Ising model on the body-centred tetragonal lattice, with J₁, J₂, J₃, J₄, J₅ and J₆′

The infinite body-centred tetragonal lattice consists of the integer points (x, y, z) with all three coordinates even or all odd, with metric R² = x² + y² + 3z². Each site has a spin σ = ±1, and H = Σ J σᵢσⱼ, counting each pair once, with couplings labelled by symmetry class.

class | R² | example | pairs per site
1 | 4 | (0,0,0) to (2,0,0) | 2
2 | 5 | (0,0,0) to (1,1,1) | 4
3 | 8 | (0,0,0) to (2,2,0) | 2
4 | 12 | (0,0,0) to (0,0,2) | 1
5 | 13 | (0,0,0) to (3,1,1) | 8
6′ | 16 | (0,0,0) to (4,0,0), Δz = 0 | 2

Bound the ground-state energy per site, E₀, for (J₁, J₂, J₃, J₄, J₅, J₆′) = (6, 2, 3, 2, 1, 1), (12, 5, 4, 13, 4, 9), (5, 1, 1, 1, −2, 1), (4, 2, 4, −3, 2, 1) and (4, 2, 1, 1, 1, 1).

With spatial averages C = ⟨σᵢσⱼ⟩, the energy per site is E = 2J₁C₁ + 4J₂C₂ + 2J₃C₃ + J₄C₄ + 8J₅C₅ + 2J₆′C₆′. An inequality that holds in every state of a small cluster can be averaged over all the cluster's symmetry images. That makes it a linear constraint on these moments in any configuration, periodic or not. Below, a, b, c, … are the values on a cluster's sites, in order, and brackets give the classes of their pairs. Each step adds a constraint that the last optimum violates, and minimizes E again. The steps were picked from a wider search, with the final certificate known.

For (6, 2, 3, 2, 1, 1), E = 12C₁ + 8C₂ + 6C₃ + 2C₄ + 8C₅ + 2C₆′. Term by term, E ≥ −38 at the moments (C₁, C₂, C₃, C₄, C₅, C₆′) = (−1, −1, −1, −1, −1, −1).
On the right triangle a (0,0,0), b (2,0,0), c (0,2,0) [ab, ac in class 1; bc in 3], ⟨(a+b+c)²⟩ = 3 + 4C₁ + 2C₃ ≥ 1, as the sum is odd, so L₁ = 1 + 2C₁ + C₃ ≥ 0. It was −2 at the last optimum; now linear programming gives E ≥ −26 at (−1, −1, 1, −1, −1, −1).
On the triangle a (0,0,0), b (3,1,1), c (0,0,2) [ac in 4; ab, bc in 5], (a+b+c)² ≥ 1 gives L₂ = 1 + C₄ + 2C₅ ≥ 0. It was −2; now E ≥ −22 at (−1, −1, 1, 1, −1, −1).
On (0,0,0), (2,0,0), (1,1,1) [ab in 1; ac, bc in 2], (a+b+c)² ≥ 1 gives L₃ = 1 + C₁ + 2C₂ ≥ 0. It was −2; now E ≥ −18 at (0, −1/2, −1, 1, −1, −1).
On (−2,0,0), (2,0,0), (0,2,0) [ac, bc in 3; ab in 6′], (a+b+c)² ≥ 1 gives L₄ = 1 + 2C₃ + C₆′ ≥ 0. It was −2; now E ≥ −16 at (−1/2, −1/4, 0, 1, −1, −1).
On (0,0,0), (0,2,0), (3,1,1) [ab in 1; ac, bc in 5], (a+b+c)² ≥ 1 gives L₅ = 1 + C₁ + 2C₅ ≥ 0. It was −3/2; now E ≥ −13 at (−1/2, −1/4, 0, −1/2, −1/4, −1).
On (−2,0,0), (0,0,0), (2,0,0) [ab, bc in 1; ac in 6′], (a+b+c)² ≥ 1 gives L₆ = 1 + 2C₁ + C₆′ ≥ 0. It was −1; now E ≥ −38/3 at (−1/3, −1/3, −1/3, −1/3, −1/3, −1/3).
On a (0,0,0), b (2,0,0), c (0,2,0), d (2,2,0), e (1,1,1) [ab, ac, bd, cd in 1; ae, be, ce, de in 2; ad, bc in 3], ⟨(a+b+c+d+e)²⟩ = 5 + 8C₁ + 8C₂ + 4C₃ ≥ 1, so L₇ = 1 + 2C₁ + 2C₂ + C₃ ≥ 0. It was −2/3; now E ≥ −10 at (−1/3, 0, −1/3, −1/3, −1/3, −1/3).
On a (0,0,0), b (1,1,1), c (3,1,1), d (1,3,1), e (0,0,2) [bc, bd in 1; ab, be in 2; cd in 3; ae in 4; ac, ad, ce, de in 5], ⟨(a+b+c+d+e)²⟩ = 5 + 4C₁ + 4C₂ + 2C₃ + 2C₄ + 8C₅ ≥ 1, so L₈ = 2 + 2C₁ + 2C₂ + C₃ + C₄ + 4C₅ ≥ 0. It was −2/3; now E ≥ −26/3 at (−1/3, 0, −1/3, −1, 0, −1/3).
On the centred square a (0,−2,0), b (−2,0,0), c (0,0,0), d (2,0,0), e (0,2,0) [ac, bc, cd, ce in 1; ab, ad, be, de in 3; ae, bd in 6′], ⟨(a+b+c+d+e)²⟩ = 5 + 8C₁ + 8C₃ + 4C₆′ ≥ 1, so L₉ = 1 + 2C₁ + 2C₃ + C₆′ ≥ 0. It was −2/3; now E ≥ −8 at (−1/2, 0, 0, −1, 0, 0).
The certificate is E + 8 = L₆ + 2L₇ + 2L₈ + L₉, in which no term is negative. From above, a search of periodic cells suggests σ = −1 only where 2x + y + 2z ≡ 0, 1, 3, 6 mod 8 (8-site cell). Per cell 12 of 16, 16 of 32, 8 of 16, 8 of 8, 32 of 64 and 8 of 16 pairs are antiparallel, which matches the optimum, so E₀ = −8.
Relative to the ordering energy (a uniformly random configuration’s energy minus this one’s), 8, the gap went 375%, 225%, 175%, 125%, 100%, 63%, 58%, 25%, 8.3%, 0, and dropping one constraint reopens it to 25% (L₆), 13% (L₇), 25% (L₈) or 8.3% (L₉). For general couplings the multipliers are J₁ − 2J₂ − 2J₆′ on L₁, 2J₄ − 4J₅ on L₂, (J₁ − 2J₃ + 2J₆′)/2 on L₆, 2J₂ + J₄ − 4J₅ on L₇, 4J₅ − J₄ on L₈ and (2J₃ + 2J₆′ − J₁)/2 on L₉. Varying J₃ alone, the proof holds for 2 ≤ J₃ ≤ 4. Below 2 the structure is beaten by σ = −1 only where x + y + z ≡ 0, 1 mod 4 (4-site cell), with moments (−1, 0, 1, −1, 0, 1). Above 4 it is beaten by σ = −1 only where x − z ≡ 0 mod 4 (2-site cell), with moments (0, 0, −1, −1, 0, 1).

For (12, 5, 4, 13, 4, 9), E = 24C₁ + 20C₂ + 8C₃ + 13C₄ + 32C₅ + 18C₆′. With L₁ to L₉, E ≥ −41 at (0, −1/2, 0, −1, 0, −1).
On (0,0,0), (4,0,0), (1,1,1) [ac in 2; bc in 5; ab in 6′], (a+b+c)² ≥ 1 gives L₁₀ = 1 + C₂ + C₅ + C₆′ ≥ 0. It was −1/2; now E ≥ −107/3 at (−1/6, −1/3, 0, −1, 0, −2/3).
On a (1,1,−1), b (−2,0,0), c (0,0,0), d (2,0,0), e (1,1,1) [bc, cd in 1; ac, ad, ce, de in 2; ae in 4; ab, be in 5; bd in 6′], ⟨(a+b+c+d+e)²⟩ = 5 + 4C₁ + 8C₂ + 2C₄ + 4C₅ + 2C₆′ ≥ 1, so L₁₁ = 2 + 2C₁ + 4C₂ + C₄ + 2C₅ + C₆′ ≥ 0. It was −4/3; now E ≥ −31 at (−1/6, 0, 0, −1/3, −1/3, −2/3).
The certificate is E + 31 = (19/2)L₂ + (9/2)L₆ + 4L₉ + 6L₁₀ + (7/2)L₁₁. Take σ = −1 only where x + y − 2z ≡ 0, 2 mod 8 (4-site cell). Per cell 4 of 8, 8 of 16, 4 of 8, 4 of 4, 16 of 32 and 8 of 8 pairs are antiparallel, and the moments are (0, 0, 0, −1, 0, −1), so E₀ = −31.
Relative to the ordering energy, 31, the gap went 32%, 15%, 0, and dropping one constraint reopens it to 19% (L₂), 19% (L₆), 3.7% (L₉), 9.7% (L₁₀) or 15% (L₁₁). The simpler choice of σ = +1 only where x + y + z ≡ 0 mod 3 (3-site cell) has moments (−1/3, 0, 1/3, −1/3, 1/3, −1/3), so the certificate's nonzero terms are L₂ = 4/3, L₉ = 2/3, L₁₀ = 1 and L₁₁ = 4/3, and it lies (19/2)·(4/3) + 4·(2/3) + 6·1 + (7/2)·(4/3) = 26 above the lower bound.

For (5, 1, 1, 1, −2, 1), E = 10C₁ + 4C₂ + 2C₃ + C₄ − 16C₅ + 2C₆′. With L₁ to L₁₁, E ≥ −23 at (−1, 0, 1, −1, 1, 1).
On the sites of L₅, (a+b−c)² ≥ 1 gives L₁₂ = 1 + C₁ − 2C₅ ≥ 0. It was −2; now E ≥ −13 at (1, −1, 0, −1, 1, −1).
On (0,0,0), (3,1,1), (1,3,1) [bc in 3; ab, ac in 5], (b+c−a)² ≥ 1 gives L₁₃ = 1 + C₃ − 2C₅ ≥ 0. It was −1; now E ≥ −12 at (0, −1/2, 0, 0, 1/2, −1).
On a (3,1,−1), b (0,0,0), c (2,0,0), d (0,2,0), e (3,1,1) [bc, bd in 1; ac, ce in 2; cd in 3; ae in 4; ab, ad, be, de in 5], ⟨(a−b+c−d+e)²⟩ = 5 + 4C₂ − 2C₃ + 2C₄ − 8C₅ ≥ 1, so L₁₄ = 2 + 2C₂ − C₃ + C₄ − 4C₅ ≥ 0. It was −1; now E ≥ −11 at (0, −1/2, 0, 1, 1/2, −1).
The certificate is E + 11 = L₄ + L₆ + L₇ + 6L₁₂ + L₁₄. Take σ = −1 only where 3x − y ≡ 0, 2 mod 8 (4-site cell). Per cell 4 of 8, 12 of 16, 4 of 8, 0 of 4, 8 of 32 and 8 of 8 pairs are antiparallel, which matches the optimum, so E₀ = −11.
Relative to the ordering energy, 11, the gap went 109%, 18%, 9.1%, 0, and dropping one constraint reopens it to 55% (L₁₂) or 9.1% (L₁₄). Dropping just L₄, L₆ or L₇ costs nothing. For general couplings the multipliers are 2J₂ + 2J₆′ − J₁ − 2J₄ − 2J₅ on L₄, J₂ − J₃ − J₄ + 2J₆′ on L₆, 2J₂ − J₄ on L₇, J₁ − 3J₂ + J₃ + 3J₄ + 2J₅ − 2J₆′ on L₉, −2J₄ − 4J₅ on L₁₂ and J₄ on L₁₄. Varying J₅ alone, the proof holds for −2 ≤ J₅ ≤ −3/2.

For (4, 2, 4, −3, 2, 1), E = 8C₁ + 8C₂ + 8C₃ − 3C₄ + 16C₅ + 2C₆′. With L₁ to L₁₄, E ≥ −17 at (0, −3/10, −2/5, 1, −1/2, −1/5).
On the sites of L₁₃, (a+b+c)² ≥ 1 gives L₁₅ = 1 + C₃ + 2C₅ ≥ 0. It was −2/5; now E ≥ −15 at (−1/6, −1/4, −1/6, 1, −5/12, −1/3).
On a (0,0,0), b (2,0,0), c (0,2,0), d (3,1,1), e (1,3,1) [ab, ac in 1; bd, ce in 2; bc, de in 3; ad, ae, be, cd in 5], ⟨(a+b+c+d+e)²⟩ = 5 + 4C₁ + 4C₂ + 4C₃ + 8C₅ ≥ 1, so L₁₆ = 1 + C₁ + C₂ + C₃ + 2C₅ ≥ 0. It was −5/12; now E ≥ −135/11 at (−1/11, 1/11, −1/11, 1, −5/11, −7/11).
On a (0,0,0), b (2,0,0), c (−1,1,1), d (3,1,1), e (1,3,1) [ab in 1; ac, bd in 2; ce, de in 3; ad, ae, bc, be in 5; cd in 6′], ⟨(a+b+c+d+e)²⟩ = 5 + 2C₁ + 4C₂ + 4C₃ + 8C₅ + 2C₆′ ≥ 1, so L₁₇ = 2 + C₁ + 2C₂ + 2C₃ + 4C₅ + C₆′ ≥ 0. It was −6/11; now E ≥ −35/3 at (−1/3, −1/3, 1/3, 1, −1/3, −1/3).
On a (0,0,0), b (2,0,0), c (0,2,0), d (2,2,0), e (1,−1,1), f (−1,1,1), g (3,1,1) [ab, ac, bd, cd in 1; ae, af, be, bg, cf, dg in 2; ad, bc, ef, eg in 3; ag, bf, ce, cg, de, df in 5; fg in 6′], ⟨(a+b+c+d+e+f+g)²⟩ = 7 + 8C₁ + 12C₂ + 8C₃ + 12C₅ + 2C₆′ ≥ 1, so L₁₈ = 3 + 4C₁ + 6C₂ + 4C₃ + 6C₅ + C₆′ ≥ 0. It was −4/3; now E ≥ −57/5 at (−1/5, 1/5, −1/5, 1, −2/5, −1/5).
The certificate is E + 57/5 = 2L₅ + (2/5)L₉ + (8/5)L₁₅ + (2/5)L₁₇ + (6/5)L₁₈ + 3(1 − C₄). Take σ = −1 only where 2x − y ≡ 0, 1, 2, 3, 4 mod 10 (10-site cell). Per cell 12 of 20, 16 of 40, 12 of 20, 0 of 10, 56 of 80 and 12 of 20 pairs are antiparallel, which matches the optimum, so E₀ = −57/5.
Relative to the ordering energy, 57/5, the gap went 49%, 32%, 7.7%, 2.3%, 0, and dropping one constraint reopens it to 2.3% (L₅), 2.3% (L₉), 1.5% (L₁₇) or 2.3% (L₁₈). Dropping just L₁₅ costs nothing. As C₆′ = −1/5 + (1/5)L₉ − (6/5)L₁₅ + (6/5)L₁₇ − (2/5)L₁₈, any configuration within ε of E₀ has −1/5 − (3/4)ε ≤ C₆′ ≤ −1/5 + 3ε.

For (4, 2, 1, 1, 1, 1), E = 8C₁ + 8C₂ + 2C₃ + C₄ + 8C₅ + 2C₆′. With L₁ to L₁₈, E ≥ −13/2 at (−1/2, −1/4, 1/2, 1/2, −1/4, 0).
On a (0,0,0), b (2,0,0), c (0,2,0), d (2,2,0), e (−1,1,1), f (1,1,1), g (3,1,1) [ab, ac, bd, cd, ef, fg in 1; ae, af, bf, bg, ce, cf, df, dg in 2; ad, bc in 3; ag, be, cg, de in 5; eg in 6′], ⟨(a+b+c+d+e+f+g)²⟩ = 7 + 12C₁ + 16C₂ + 4C₃ + 8C₅ + 2C₆′ ≥ 1, so L₁₉ = 3 + 6C₁ + 8C₂ + 2C₃ + 4C₅ + C₆′ ≥ 0. It was −2; now E ≥ −29/5 at (−1/5, 0, 1/5, −1/5, −2/5, −3/5).
On the sites of L₁₉, ⟨(a+b+c+d+2e+f+2g)²⟩ = 13 + 16C₁ + 24C₂ + 4C₃ + 16C₅ + 8C₆′ ≥ 1, so L₂₀ = 3 + 4C₁ + 6C₂ + C₃ + 4C₅ + 2C₆′ ≥ 0. It was −2/5; now E ≥ −17/3 at (−1/3, 0, 1/3, −1/3, −1/3, −1/3).
The certificate is E + 17/3 = (2/3)L₂ + (2/3)L₅ + (2/3)L₆ + (1/3)L₈ + (2/3)L₁₉ + (1/3)L₂₀. Take σ = −1 only where x + y + z ≡ 0, 1, 2 mod 6 (6-site cell). Per cell 8 of 12, 12 of 24, 4 of 12, 4 of 6, 32 of 48 and 8 of 12 pairs are antiparallel, which matches the optimum, so E₀ = −17/3.
Relative to the ordering energy, 17/3, the gap went 15%, 2.4%, 0, and dropping one constraint reopens it to 9.4% (L₅), 5.9% (L₆), 0.59% (L₈), 9.4% (L₁₉) or 2.4% (L₂₀). Dropping just L₂ costs nothing. As C₃ = 1/3 − (7/3)L₂ − (4/3)L₅ + (1/6)L₆ + (7/3)L₈ − (5/6)L₁₉ + (1/3)L₂₀, any configuration within ε of E₀ has 1/3 − (7/2)ε ≤ C₃ ≤ 1/3 + 7ε.

The searches whose results were kept took 1 s.